Ising square-lattice fragment of six spins with a mode that stretches one bond and shortens another

With Pauli matrices X, Y, Z, and no cut-off on the quanta, whose energy is the unit,
H = h + a†a + gV(a + a†), g = 0.6,
h = 0.5(X₁ + X₂ + X₃ + X₄ + X₅ + X₆) + 0.25(Z₁Z₂ + Z₂Z₃ + Z₂Z₆ + Z₃Z₄ + Z₄Z₅ + Z₄Z₆),
V = −Z₁Z₂ + Z₂Z₆.
Enclose the lowest energy E.

Bounds are rounded outwards (lower ones down, upper ones up). Gaps come from the printed numbers.

h has the lowest level −3.202. With |A|² = A†A, dropping |a + gV|² leaves h − 0.36V² ≥ −4.107, where
V² = 2 − 2Z₁Z₆.
The bound ignores the commutators
C = [h, V] = i(Y₁Z₂ + Z₁Y₂ − Y₂Z₆ − Z₂Y₆),
D = [V, C] = −2(X₁ + X₆) − 4X₂ + 4Z₁X₂Z₆,
C†C = 4 + 2(X₁X₂ − Y₁Y₆ − Z₁Z₆ + X₂X₆).

Eigenstates have ⟨[H, Va]⟩ = ⟨(C − V)a − gV²⟩ = 0. Adding cg times this and its adjoint turns the square into |a + g(1 − c)V − gcC|², and leaves h − g²[(1 + c²)V² − c(1 − c)D + c²C†C]. Its lowest level, a lower bound on E for any c, is at least −3.773 at c = 0.15, −3.734 at 0.2, −3.732 at 0.25, −3.767 at 0.3 and −4.004 at 0.4 (near the best of eleven values tried, 30 ms in all). For c = 0.25 the operator is
h − 0.3825V² + 0.0675D − 0.0225C†C = −0.855 + 0.365(X₁ + X₆) + 0.23X₂ + 0.5(X₃ + X₄ + X₅) − 0.045(X₁X₂ − Y₁Y₆ + X₂X₆) + 0.25(Z₁Z₂ + Z₂Z₃ + Z₂Z₆ + Z₃Z₄ + Z₄Z₅ + Z₄Z₆) + 0.81Z₁Z₆ + 0.27Z₁X₂Z₆.

The adiabatic bound works with the coordinate q = (a + a†)/2 instead. The zero-point energy of an oscillator of frequency κ gives a†a ≥ (1 − κ²)q² − (1 − κ)/2, and what is left can be minimized at each q. The lowest level of h + 1.2qV is concave in q, so it lies above its chords, and its slope is at most 2.4 in size. At q = −1.4, −1.2, …, 1.4 it is at least −5.221, −4.785, −4.367, −3.98, −3.646, −3.394, −3.245, −3.203, −3.265, −3.435, −3.706, −4.054, −4.449, −4.872, −5.313. With κ = 0.2 the worst piece is −2.334 − 2.115q + 0.96q² − 0.4, at q ≈ 1.102, so E ≥ −3.899. A finer and wider grid gives −3.896 at κ = 0.2, and a coherent state at q = 1.05 gives E ≤ −3.449.

Ritz gives −3.429 with 1 quantum, −3.524 with 2, −3.5928 with 4 and −3.602334 with 8. From below, E ≥ x if every 64×64 pivot Fₙ = h + n − x − (n + 1)g²VFₙ₊₁⁻¹V is positive, where a completed square shows Fₙ ≥ n/2 for large n. With that and Ritz at 20 quanta, E is in [−3.6023520, −3.6023519] (0.1 s). Relative to the shift from h's level (≈ 0.400) the gaps are 126% (square), 32% (commutator) and 73% (adiabatic).

uncertified means | h | V² | D | C†C
lowest level at c = 0 | −2.98 | 3.12 | 9.22 | 7.14
at c = 0.25 | −2.99 | 3.00 | 8.36 | 7.09
Ritz state, with ⟨a†a⟩ ≈ 0.57 | −2.70 | 3.01 | 5.44 | 7.29

As g varies, with the lower bounds on the left:
g | square | commutator (c) | adiabatic (κ) | E | coherent state
0.15 | −3.244 | −3.226 (0.2) | −3.230 (0.95) | [−3.217, −3.216] | −3.202
0.3 | −3.380 | −3.302 (0.2) | −3.307 (0.8) | [−3.263, −3.262] | −3.202
0.45 | −3.651 | −3.454 (0.25) | −3.477 (0.5) | [−3.365, −3.364] | −3.203
0.6 | −4.107 | −3.732 (0.25) | −3.896 (0.2) | [−3.603, −3.602] | −3.449
0.9 | −5.673 | −5.196 (0.1) | −5.567 (0.1) | [−5.097, −5.096] | −5.084
1.2 | −8.082 | −7.614 (0.05) | −8.047 (0.05) | [−7.561, −7.560] | −7.557